A lower bound worked in full for the aminomethyl radical (H₂CNH₂) with its H1–C–N–H3 dihedral at 120°, (3e, 3o)

The model geometry is Cs, with these bond lengths in Å: C–N 1.39; C–H1, C–H2 1.09; N–H3, N–H4 1.01. Angles: H1–C–N 116°, H3–N–C 116°. Dihedrals: H1–C–N–H3 40°, H2–C–N–H3 −174°. From there the two halves turn rigidly about C–N, until the dihedral H1–C–N–H3 is 120°. H is the Coulomb Hamiltonian of 3 electrons in the 3 natural orbitals of a doublet CASSCF/cc-pVDZ solution, with 7 inner orbitals kept full.

Orbitals (main atomic weights):
1: σ(C–N); N 2p 47%, C 2p 32%
2: C 2p
3: σ*(C–N); C 2p 35%, N 2p 27%, C 2s 19%

With E_pq = Σ_σ a†_pσ a_qσ, and leaving out the constant energy of the nuclei and inner orbitals, H = Σ h_pq E_pq + ½ Σ (pq|rs)(E_pq E_rs − δ_qr E_ps). The integrals below, rounded to whole millihartrees (mEh), define this finite model, whose lower bounds say nothing about the continuum. Those not related to them by permutation symmetry are zero.
h₁₁ = −1956, h₂₂ = −1258, h₃₃ = −896, h₁₂ = 9, h₁₃ = 24, h₂₃ = −27
(11|11) = 743, (22|22) = 554, (33|33) = 780, (11|22) = 454, (11|33) = 733, (22|33) = 490
(12|12) = 25, (13|13) = 184, (23|23) = 31
(11|12) = 11, (11|13) = 54, (11|23) = 21, (12|13) = 16, (12|22) = −19, (12|23) = −22, (12|33) = 12, (13|22) = −90, (13|23) = 13, (13|33) = 46, (22|23) = 7, (23|33) = 16

Enclose its lowest doublet energy E by a trial state and a certificate short enough to check.

Energy bounds are rounded outwards (lower ones down, upper ones up), and floors on eigenvalues and the certificate's constant are rounded down. Gaps come from the printed energies.

The determinant Φ with occupations |210⟩ has E₀ = 2h₁₁ + h₂₂ + (11|11) + 2(11|22) − (12|12) = −3544. These orthogonal functions have its spin:
E₃₁²Φ/2, with coupling to Φ (13|13) = 184, lies −2h₁₁ + 2h₃₃ − (11|11) + (33|33) − 2(11|22) + 2(22|33) + (12|12) − (23|23) = 2223 above it
E₃₂E₂₁Φ, with squared norm 2 and coupling to Φ h₁₃ + (11|13) + (12|23) + (13|22) = −34
On Φ and these, H − E₀ has the lower triangle [0; 184, 2223; −34, 24, 2075]. The coefficients 1, −0.08, 0.02 give E ≤ −3544 − 15.8196/1.0072 ≤ −3559.70. Full CI, which is numerically exact, gives E ≤ −3560.282, so the correlation energy E₀ − E is 16.282 mEh.

On 3 electrons, H is a sum over pairs of K = (h + h′)/2 + v, where h and h′ act on the pair's two electrons and v is their repulsion. A doublet has on average 1.5 singlet and 1.5 triplet pairs. Each costs at least K's lowest eigenvalue for its spin (the D condition). The normalized pair 11 has 2×(−1956)/2 + 743 = −1213.0, and 12 has (−1956 − 1258)/2 + 454 ± 25. Here are K's blocks, as rounded lower triangles, each with a floor on its eigenvalues that was proved by exact elimination.
Singlet 11, 12, 13, 22, 23, 33: [−1213.0; 21.9, −1128.0; 93.3, 23.5, −509.0; 25.0, −20.5, −31.1, −704.0; 22.6, −100.0, 29.5, −9.2, −556.0; 184.0, 18.4, 82.0, 31.0, 3.5, −116.0] ≥ −1256.6
Triplet 12, 13, 23: [−1178.0; −8.5, −877.0; 56.0, 3.5, −618.0] ≥ −1183.8
So E ≥ −1.5×1256.6 − 1.5×1183.8 = −3660.6, a gap of 616% of the correlation energy.

Holes give the Q condition. The full shell has the Fock elements F₁₁ = −1956 + 743 + 2×454 − 25 + 2×733 − 184 = 952, F₂₂ = −1258 + 554 + 2×454 − 25 + 2×490 − 31 = 1128, F₃₃ = −896 + 780 + 2×733 − 184 + 2×490 − 31 = 2115, F₁₂ = 12, F₁₃ = −34 and F₂₃ = 22, and the energy tr(h + F) = 85. Its 3 holes have −F for h and the same repulsion, and form 1.5 singlet and 1.5 triplet pairs.
Singlet 11, 12, 13, 22, 23, 33: [−209.0; 7.1, −561.0; 100.4, 26.0, −616.5; 25.0, −35.4, −31.1, −574.0; 22.6, −95.0, 19.0, −5.7, −1100.5; 184.0, 18.4, 89.1, 31.0, 7.1, −1335.0] ≥ −1372.8
Triplet 12, 13, 23: [−611.0; −6.0, −984.5; 51.0, −7.0, −1162.5] ≥ −1167.5
So E ≥ 85 − 1.5×1372.8 − 1.5×1167.5 ≥ −3725.5, a gap of 1015%.

Subtracting squares first does better. Let γ_pq = ⟨E_pq⟩ and Γ_pq,rs = Σ_στ ⟨a†_pσ a†_qτ a_sτ a_rσ⟩ = Γ_qp,sr = Γ_rs,pq in a real state, so that ⟨H⟩ = Σ h_pq γ_pq + ½ Σ (pr|qs) Γ_pq,rs. ‖B‖² is ⟨B†B⟩ summed over any spin components, P†_pq = a†_p↑a†_q↓ + a†_q↑a†_p↓ (one term if p = q), and σ_pq = a†_p σ a_q with Pauli's matrices.
s₁ = ‖P†₁₃ + 0.34P†₁₁ + 0.05P†₁₂ + 0.03P†₃₃‖² = 2.1215 − 1.1181γ₁₁ − 0.0025γ₂₂ − 1.0009γ₃₃ − 0.034γ₁₂ − 0.74γ₁₃ − 0.1γ₂₃ + 0.0578Γ₁₁,₁₁ + 0.0025Γ₁₂,₁₂ + 0.0025Γ₁₂,₂₁ + Γ₁₃,₁₃ + Γ₁₃,₃₁ + 0.00045Γ₃₃,₃₃ + 0.034Γ₁₁,₁₂ + 0.68Γ₁₁,₁₃ + 0.0102Γ₁₁,₃₃ + 0.1Γ₁₂,₁₃ + 0.1Γ₁₂,₃₁ + 0.003Γ₁₂,₃₃ + 0.06Γ₁₃,₃₃
s₂ = ‖P†₁₁ − 0.36P†₁₃ + 0.35P†₁₂ + 0.09P†₃₃‖² = 1.5123 − 1.2521γ₁₁ − 0.1225γ₂₂ − 0.1377γ₃₃ − 0.7γ₁₂ + 0.7848γ₁₃ + 0.252γ₂₃ + 0.5Γ₁₁,₁₁ + 0.1225Γ₁₂,₁₂ + 0.1225Γ₁₂,₂₁ + 0.1296Γ₁₃,₁₃ + 0.1296Γ₁₃,₃₁ + 0.00405Γ₃₃,₃₃ + 0.7Γ₁₁,₁₂ − 0.72Γ₁₁,₁₃ + 0.09Γ₁₁,₃₃ − 0.252Γ₁₂,₁₃ − 0.252Γ₁₂,₃₁ + 0.063Γ₁₂,₃₃ − 0.0648Γ₁₃,₃₃
s₃ = ‖P†₂₂ + 0.12P†₁₁‖² = 1.0144 − 0.0144γ₁₁ − γ₂₂ + 0.0072Γ₁₁,₁₁ + 0.5Γ₂₂,₂₂ + 0.12Γ₁₁,₂₂
s₄ = ‖σ₁₃ − 0.08σ₃₁ + 0.03σ₂₂ − 0.02σ₂₁‖² = 0.0204γ₁₁ + 0.0027γ₂₂ + 3γ₃₃ − 0.0036γ₁₂ − 0.0008Γ₁₂,₁₂ − 0.0004Γ₁₂,₂₁ − 2.0128Γ₁₃,₁₃ − 1.0064Γ₁₃,₃₁ − 0.0027Γ₂₂,₂₂ + 0.12Γ₁₁,₂₃ + 0.48Γ₁₁,₃₃ − 0.0064Γ₁₂,₁₃ + 0.0036Γ₁₂,₂₂ − 0.1104Γ₁₂,₂₃ − 0.0032Γ₁₂,₃₁ − 0.0552Γ₁₂,₃₂
s₅ = ‖σ₁₃ − 0.08σ₃₁ + 0.03σ₂₂ − 0.02σ₃₂‖² = 0.0192γ₁₁ + 0.0039γ₂₂ + 3γ₃₃ + 0.0096γ₁₂ − 2.0128Γ₁₃,₁₃ − 1.0064Γ₁₃,₃₁ − 0.0027Γ₂₂,₂₂ − 0.0008Γ₂₃,₂₃ − 0.0004Γ₂₃,₃₂ + 0.48Γ₁₁,₃₃ − 0.1104Γ₁₂,₂₃ − 0.0552Γ₁₂,₃₂ + 0.12Γ₁₂,₃₃ − 0.0064Γ₁₃,₂₃ − 0.0032Γ₁₃,₃₂ + 0.0036Γ₂₂,₂₃

In ⟨H⟩ − 419.6s₁ − 65s₂ − 170.3s₃ − 233.3s₄ − 91.3s₅, these coefficients change:
constant: −2.1215×419.6 − 1.5123×65 − 1.0144×170.3 ≥ −1161.24
γ₁₁: −1956 + 1.1181×419.6 + 1.2521×65 + 0.0144×170.3 − 0.0204×233.3 − 0.0192×91.3 ≈ −1409.52
γ₂₂: −1258 + 0.0025×419.6 + 0.1225×65 + 170.3 − 0.0027×233.3 − 0.0039×91.3 ≈ −1079.67
γ₃₃: −896 + 1.0009×419.6 + 0.1377×65 − 3×233.3 − 3×91.3 ≈ −1440.87
γ₁₂: 18 + 0.034×419.6 + 0.7×65 + 0.0036×233.3 − 0.0096×91.3 ≈ 77.73
γ₁₃: 48 + 0.74×419.6 − 0.7848×65 ≈ 307.49
γ₂₃: −54 + 0.1×419.6 − 0.252×65 = −28.42
Γ₁₁,₁₁: 371.5 − 0.0578×419.6 − 0.5×65 − 0.0072×170.3 ≈ 313.52
Γ₁₂,₁₂: 454 − 0.0025×419.6 − 0.1225×65 + 0.0008×233.3 ≈ 445.18
Γ₁₂,₂₁: 25 − 0.0025×419.6 − 0.1225×65 + 0.0004×233.3 ≈ 16.08
Γ₁₃,₁₃: 733 − 419.6 − 0.1296×65 + 2.0128×233.3 + 2.0128×91.3 ≈ 958.33
Γ₁₃,₃₁: 184 − 419.6 − 0.1296×65 + 1.0064×233.3 + 1.0064×91.3 ≈ 82.65
Γ₂₂,₂₂: 277 − 0.5×170.3 + 0.0027×233.3 + 0.0027×91.3 ≈ 192.73
Γ₂₃,₂₃: 490 + 0.0008×91.3 ≈ 490.07
Γ₂₃,₃₂: 31 + 0.0004×91.3 ≈ 31.04
Γ₃₃,₃₃: 390 − 0.00045×419.6 − 0.00405×65 ≈ 389.55
Γ₁₁,₁₂: 22 − 0.034×419.6 − 0.7×65 ≈ −37.77
Γ₁₁,₁₃: 108 − 0.68×419.6 + 0.72×65 ≈ −130.53
Γ₁₁,₂₂: 25 − 0.12×170.3 ≈ 4.56
Γ₁₁,₂₃: 32 − 0.12×233.3 ≈ 4
Γ₁₁,₃₃: 184 − 0.0102×419.6 − 0.09×65 − 0.48×233.3 − 0.48×91.3 ≈ 18.06
Γ₁₂,₁₃: 42 − 0.1×419.6 + 0.252×65 + 0.0064×233.3 ≈ 17.91
Γ₁₂,₂₂: −38 − 0.0036×233.3 ≈ −38.84
Γ₁₂,₂₃: −44 + 0.1104×233.3 + 0.1104×91.3 ≈ −8.16
Γ₁₂,₃₁: 32 − 0.1×419.6 + 0.252×65 + 0.0032×233.3 ≈ 7.17
Γ₁₂,₃₂: −180 + 0.0552×233.3 + 0.0552×91.3 ≈ −162.08
Γ₁₂,₃₃: 26 − 0.003×419.6 − 0.063×65 − 0.12×91.3 ≈ 9.69
Γ₁₃,₂₃: 24 + 0.0064×91.3 ≈ 24.58
Γ₁₃,₃₂: 26 + 0.0032×91.3 ≈ 26.29
Γ₁₃,₃₃: 92 − 0.06×419.6 + 0.0648×65 ≈ 71.04
Γ₂₂,₂₃: 14 − 0.0036×91.3 ≈ 13.67
Sharing each, unrounded, among its equal moments gives new integrals, and a new K.
Singlet 11, 12, 13, 22, 23, 33: [−782.48; 0.78, −783.34; 16.42, 5.43, −384.21; 4.56, 0.02, −31.11, −694.22; 2.83, −8.25, 44.87, −0.38, −739.16; 18.06, 6.85, 158.94, 31.00, 12.58, −661.78] ≥ −785.58
Triplet 12, 13, 23: [−815.50; −1.73, −549.52; 0.09, 18.58, −801.24] ≥ −815.52
So E ≥ −1161.24 − 1.5×785.58 − 1.5×815.52 = −3562.89, a gap of 16%, and with the short trial state −3562.89 ≤ E ≤ −3559.70.

What each square buys, with the weights optimized afresh each time:
square | E ≥ with those up to it | E ≥ with all but it
s₁ | −3608.1 | −3654.9
s₂ | −3584.7 | −3586.0
s₃ | −3579.3 | −3581.9
s₄ | −3564.1 | −3568.6
s₅ | −3562.9 | −3564.1

A semidefinite program over all squares of aa, a†a† and a†a (DQG) certifies −3560.626 (a gap of 2.1%, in 0.02 s). Adding T1 and T2′, the sums of two squares of cubic operators whose three-electron terms cancel, gives −3560.283 (exact but for rounding).